Bounds on ground-state correlations in the Hubbard model on the square lattice of columnar dimers at n = 3/4

Spin-½ electrons move on an infinite two-dimensional lattice with sites A and B in each cell. Each cell's bonds, with the far end's cell offset in brackets, are of three types:
  α (dimers): A–B, with t = 1
  β (between dimers): B–A(1,0), with t = 0.5
  γ (between dimers): A–A(0,1), B–B(0,1), with t = 0.5
Each site has four bonds.

  H = −Σ_bonds t T_ij + Σ_sites U d_i,

with T_ij = Σ_σ (c†_iσ c_jσ + h.c.), n_i = n_i↑ + n_i↓ and d_i = n_i↑ n_i↓. Here U = 2. There are n = 3/4 electrons per site, or 3/2 per cell, and e is the ground-state energy per site. What can be proved about ⟨d(A00)⟩ and ⟨S(B00)·S(A10)⟩, with S_i the spin at i, and about other local means, in any ground state averaged over the translations and point symmetries of H? Sites are named by position, so B10 is site B of cell (1,0).

Bounds and proved ranges are rounded outwards (lower ends down, upper ends up), and a tiny safety margin can shift even round values. Percentages and ratios come from the printed numbers.

Averaging also over spin rotations changes none of the means bounded here. The state's expectation values (moments) have the given density, and obey four more kinds of constraint. Minimizing and maximizing a mean over all symmetric moments that do so is a semidefinite program, whose dual certifies the range.

Positivity: ⟨O†O⟩ ≥ 0 for every O on one bond, and for all linear combinations of the following. Operators are taken from windows: those of radius 0 to 2, counted in bonds, around the site A00 hold 1, 5 and 13 sites. The largest supplies c_i; b_i. That of radius 1 supplies S_i; {n_i, n_i²}; c_i c_i; c†_i c_j; c_i c_j; ñ_i c_j; S_i c_j; c†_i c_j c_j; S_i S_j; S_i c_l; ñ_i c_l. Here a pair i, j is a bond; l is two bonds from i; ñ_i = n_i − 1; b_iσ = (2n_i,−σ − 1)c_iσ. Adjoints and all spin components are included. Positivity is also imposed for all O on the sites A00 B00 A01, A00 B00 A10, B00 B01 A10 and A00 A01 A02. These involve 782 moments and give e ≥ −0.918.

Energy: a ground state lies below every trial state. Uncorrelated sites, filled at random so as to minimize just the on-site terms, have energy 0. A Hartree–Fock state in a doubled cell (local spins up to 0.05, hardly any net spin) gives e ≤ −0.769. Separate strips holding 7/8 of the bonds, in matrix-product states of bond dimension 120, give e ≤ −0.757. So the moments' energy is held below −0.769.

Stationarity: ⟨[H, O]⟩ = 0 for every number-conserving O. A search among O of low degree gave eleven independent equations with no new moments, raising the bound to −0.917. Examples follow. We write P_ij = c†_i↑ c†_i↓ c_j↓ c_j↑ + h.c., X_ij = Σ_σ (c†_iσ c_jσ + h.c.) n_i,−σ, Y_ij = Σ_σ (c†_iσ c_jσ + h.c.)(n_i,−σ − n_j,−σ)², S_ij = ½ c†_i σ c_j + h.c. (σ being the Pauli matrices) and R_kij = c†_k↑ c†_k↓ (c_i↓ c_j↑ + c_j↓ c_i↑) + h.c.
O = Σ_σ n_i,−σ c†_iσ c_jσ − h.c., with i = B00, j = A00, gives after merging equivalent terms
  4⟨d(A00)⟩ − ⟨n(A00) n(B00)⟩ + 4⟨S(A00)·S(B00)⟩ + 2⟨P(A00,B00)⟩ + ⟨Y(A00,B00)⟩ + ⟨X(A00,B01)⟩ + 0.5⟨X(A00,A10)⟩ − 0.5⟨n(B00) T(A00,B01)⟩ + 2⟨S(B00)·S(A00,B01)⟩ + ⟨R(B00,A00,B01)⟩ − 0.25⟨n(B00) T(A00,A10)⟩ + ⟨S(B00)·S(A00,A10)⟩ + 0.5⟨R(B00,A00,A10)⟩ = 0.
Without stationarity, the moments found at the lowest and highest ⟨d(A00)⟩ make it −1.08 and 1.24.
O = Σ_σ n_i,−σ c†_iσ c_jσ − h.c., with i = A10, j = B00, gives after merging equivalent terms
  2⟨d(A00)⟩ + ⟨X(A10,A00)⟩ − 0.5⟨n(B00) n(A10)⟩ + 2⟨S(B00)·S(A10)⟩ + ⟨P(B00,A10)⟩ + ⟨Y(B00,A10)⟩ + ⟨X(B00,A11)⟩ − 0.5⟨n(A10) T(B00,B10)⟩ + 2⟨S(A10)·S(B00,B10)⟩ + ⟨R(A10,B00,B10)⟩ − 0.5⟨n(A10) T(B00,A11)⟩ + 2⟨S(A10)·S(B00,A11)⟩ + ⟨R(A10,B00,A11)⟩ = 0.
Without stationarity, the moments found at the lowest and highest ⟨d(A00)⟩ make it −0.73 and 0.79.
O = Σ_σ n_i,−σ c†_iσ c_jσ − h.c., with i = A12, j = A11, gives after merging equivalent terms
  2⟨d(A11)⟩ − 0.5⟨n(A11) n(A12)⟩ + 2⟨S(A11)·S(A12)⟩ + ⟨P(A11,A12)⟩ + ⟨Y(A11,A12)⟩ + ⟨X(A11,B12)⟩ + 0.5⟨X(B01,A12)⟩ + 0.5⟨X(A10,A12)⟩ − 0.5⟨n(A12) T(A11,B12)⟩ + 2⟨S(A12)·S(A11,B12)⟩ + ⟨R(A12,A11,B12)⟩ − 0.25⟨n(A12) T(B02,A11)⟩ + ⟨S(A12)·S(B02,A11)⟩ + 0.5⟨R(A12,B02,A11)⟩ − 0.25⟨n(A12) T(A11,A13)⟩ + ⟨S(A12)·S(A11,A13)⟩ + 0.5⟨R(A12,A11,A13)⟩ = 0.
Without stationarity, the moments found at the lowest and highest ⟨d(A00)⟩ make it −0.56 and 0.45.

Stability: the state is a ground state of H − μN for some chemical potential μ, so ⟨O†[H − μN, O]⟩ ≥ 0. This is imposed for linear combinations of one-site operators from the window of radius 1. Since μ is unknown, they have to conserve N. For Hermitian O it is the sum rule ⟨[O, [H, O]]⟩ ≥ 0:
  O = d(A10) gives ⟨X(A10,B10)⟩ + ⟨X(A10,A11)⟩ + 0.5⟨X(B00,A10)⟩ ≥ 0;
  O = n(A10) gives ⟨T(A10,B10)⟩ + ⟨T(A10,A11)⟩ + 0.5⟨T(B00,A10)⟩ ≥ 0.

The table has the proved ranges as constraints are added, and then as some are weakened again.
constraints | ⟨d(A00)⟩ | ⟨S(B00)·S(A10)⟩ | seconds
single bonds and energy | 0.000 to 0.313 | −0.559 to 0.186 | <0.1
positivity and energy | 0.011 to 0.173 | −0.384 to 0.130 | 3
+ stationarity | 0.032 to 0.147 | −0.361 to 0.124 | 3
+ stability | 0.032 to 0.147 | −0.361 to 0.124 | 3
no energy ceiling | 0.000 to 0.376 | −0.517 to 0.188 | 2
no energy ceiling and no stability | 0.000 to 0.376 | −0.517 to 0.188 | 2
For ⟨d(A00)⟩, stationarity narrows the range by 29%. With no ceiling it is 3.3 times as wide. For ⟨S(B00)·S(A10)⟩, stationarity narrows the range by 5.6%. With no ceiling it is 1.5 times as wide.

With all constraints, the proved ranges are these, beside uncertified values.
mean | bonds apart | proved range | best trial state
⟨d(A00)⟩ | 0 | 0.032 to 0.147 | 0.138
⟨T(B00,A10)⟩ | 1 | −0.071 to 1.212 | 0.596
⟨T(A00,A01)⟩ | 1 | 0.044 to 1.062 | 0.431
⟨T(A00,B00)⟩ | 1 | 0.493 to 1.430 | 1.363
⟨T(A00,A02)⟩ | 2 | −0.739 to 0.755 | −0.156
⟨S(B00)·S(A10)⟩ | 1 | −0.361 to 0.124 | −0.031
⟨S(A00)·S(A01)⟩ | 1 | −0.257 to 0.107 | −0.020
⟨S(A00)·S(B00)⟩ | 1 | −0.366 to 0.067 | −0.177
⟨S(B00)·S(A11)⟩ | 2 | −0.253 to 0.137 | −0.002
⟨n(B00) n(A10)⟩ | 1 | 0.286 to 0.772 | 0.517
⟨n(A00) n(B00)⟩ | 1 | 0.270 to 0.658 | 0.330
⟨n(A00) n(A01)⟩ | 1 | 0.317 to 0.744 | 0.539
⟨n(B00) n(A11)⟩ | 2 | 0.309 to 0.812 | 0.562
⟨n(A00) n(A02)⟩ | 2 | 0.285 to 0.841 | 0.559
⟨P(B00,A10)⟩ | 1 | −0.171 to 0.230 | 0.043
⟨P(A00,A01)⟩ | 1 | −0.140 to 0.192 | 0.023

The sign of the spin correlation is left open for ⟨S(B00)·S(A10)⟩, ⟨S(A00)·S(A01)⟩, ⟨S(A00)·S(B00)⟩ and ⟨S(B00)·S(A11)⟩. The energy itself is known to 19% of the 0.769 gained over the uncorrelated sites: −0.917 ≤ e ≤ −0.769.